Freezing one spin at a time: a lower bound for a 12-site piece of the triangular lattice in the Hubbard model

The sites, with one orbital each, lie on a triangular grid:

             1
           2
 3   4   5   6   7   8
   9          10  11  12

The 17 nearest-neighbour bonds are 1–2, 3–4–5–6–7–8, 10–11–12, 2–5, 2–6, 3–9, 4–9, 6–10, 7–10, 7–11, 8–11 and 8–12. The Hamiltonian is H = −Σ tᵢⱼhᵢⱼ + U Σ nᵢ↑nᵢ↓, where hᵢⱼ = Σσ (c†ᵢσ cⱼσ + h.c.) hops along a bond. The hopping tᵢⱼ is 0.3 on 8–12, and 1 on the other bonds, with U = 4.

We bound E₀, the lowest energy of this finite lattice model with 10 electrons, from below using only 12×12 matrices.

Bounds are rounded outwards (lower ones down, upper ones up), unless marked “about”. Gaps and percentages come from the printed numbers.

The one-electron levels are −3.2115, −2.3494, −1.8134, −0.6897, −0.2193, 0.0597, 0.6841, 1, 1.1857, 1.5670, 1.7668 and 2.0199, so 10 free electrons close a shell below a gap of 0.2790. Minimizing the one-body part and the interaction separately gives about −16.57. From above, the best determinant found, which breaks spin symmetry with |n↑ − n↓| up to 0.88, gives −9.417 and a Lanczos vector of spin 1 over 627,264 determinants gives E₀ ≤ −10.874, a correlation energy of 1.457.

Every multiplet has a state with five electrons of each spin. Write H = H↑ + H↓, where H↑ has the up spins' one-body terms and half of the interaction. The down electrons don't move in H↑ (a Falicov–Kimball model), so its minimum is found by freezing them on five sites, raising those by 2, and filling the lowest five levels. H↓ has the same minimum. There are 792 patterns, in 582 symmetry classes, and all were bounded in interval arithmetic in 0.02 s. These are the lowest eight and the highest two. A bond is cut if just one of its ends holds a frozen electron.

frozen on | equivalent patterns | bonds cut | moving electrons there | energy ≥
{3, 5, 8, 9, 10} | 1 | 11 | 0.71 | −5.9237
{3, 4, 6, 8, 10} | 2 | 11 | 0.78 | −5.8961
{2, 3, 8, 9, 10} | 1 | 11 | 0.76 | −5.8912
{3, 6, 8, 10, 11} | 2 | 10 | 0.78 | −5.8912
{3, 6, 8, 9, 10} | 1 | 10 | 0.78 | −5.8870
{2, 3, 8, 10, 12} | 2 | 11 | 0.69 | −5.8868
{3, 7, 8, 10, 12} | 2 | 8 | 0.73 | −5.8786
{3, 8, 9, 10, 11} | 1 | 8 | 0.78 | −5.8763
{1, 2, 5, 8, 12} | 1 | 6 | 0.91 | −4.8680
{1, 2, 5, 6, 8} | 1 | 6 | 1.14 | −4.8658

With {3, 5, 8, 9, 10} frozen, the filled levels are −2.736, −1.755, −1.100, −0.540 and 0.207, and the next is 1.167. Before rounding, the filled levels add up to the table's first energy, so E₀ ≥ 2×(−5.9237) = −11.8474. That closes 83% of the distance from −16.57 to the upper bound and leaves 67% of the correlation energy.

Nothing yet makes the frozen and the moving electrons share one density, as the two spins do at Sᶻ = 0 in any multiplet. Adding Σ wᵢ(nᵢ↑ − nᵢ↓) to H↑ and subtracting it from H↓ leaves H unchanged, and keeps the halves mirror images. A moving electron now pays wᵢ and a frozen one −wᵢ. The table gives mean densities per spin and site for the pattern above, each rounded on its own, and tuned values of w, with w₁ = 0.

equivalent sites | frozen | moving | trial state | w
1 | 0 | 0.76 | 0.48 | 0
2 | 0 | 0.51 | 0.44 | −0.04
3, 9 | 1 | 0.15 | 0.36 | −0.16
4 | 0 | 0.66 | 0.36 | −0.1
5 | 1 | 0.18 | 0.43 | −0.07
6 | 0 | 0.59 | 0.41 | −0.07
7 | 0 | 0.54 | 0.37 | −0.07
8 | 1 | 0.11 | 0.46 | −0.11
10 | 1 | 0.12 | 0.41 | −0.09
11 | 0 | 0.47 | 0.43 | −0.09
12 | 0 | 0.74 | 0.49 | −0.09

lowest patterns now | bonds cut | filled levels' sum ≥ | Σw over the pattern | energy ≥
{1, 3, 5, 7, 9} | 10 | −6.2573 | −0.46 | −5.7973
{1, 4, 5, 6, 11} | 11 | −6.1265 | −0.33 | −5.7965
{1, 4, 5, 6, 7} | 9 | −6.1062 | −0.31 | −5.7962
{1, 3, 6, 8, 10} | 11 | −6.2242 | −0.43 | −5.7942
{1, 4, 5, 7, 11} | 11 | −6.1241 | −0.33 | −5.7941
{3, 6, 7, 11, 12} | 10 | −6.2707 | −0.48 | −5.7907

So E₀ ≥ 2×(−5.7973) = −11.5946, and the gap shrinks by 26%, to 49% of the correlation energy. For other U and electron numbers N the same steps give:

U | N | a lowest pattern at w = 0 | bonds cut | E₀ ≥ | with tuned w | E₀ ≤ (determinant)
−4 | 10 | {1, 3, 5, 7, 12} | 12 | −29.195 | −29.039 | −26.752
0.5 | 10 | {3, 7, 8, 9, 10} | 8 | −15.756 | −15.552 | −15.467
2 | 10 | {3, 4, 6, 8, 10} | 11 | −13.700 | −13.434 | −12.469
8 | 10 | {2, 3, 8, 10, 12} | 11 | −9.885 | −9.551 | −6.495
16 | 10 | {1, 3, 8, 10, 12} | 9 | −8.434 | −7.983 | −4.793
4 | 4 | {1, 12} | 3 | −10.972 | −10.309 | −9.697
4 | 6 | {1, 8, 12} | 4 | −13.955 | −12.604 | −11.432
4 | 8 | {1, 3, 8, 10} | 9 | −13.463 | −12.901 | −11.291
4 | 12 | {2, 3, 4, 6, 7, 11} | 12 | −9.347 | −8.401 | −5.821
4 | 14 | {2, 4, 5, 6, 7, 10, 11} | 6 | −3.697 | −2.526 | −0.118
4 | 16 | {2, 4, 5, 6, 7, 8, 10, 11} | 5 | 4.055 | 5.184 | 7.097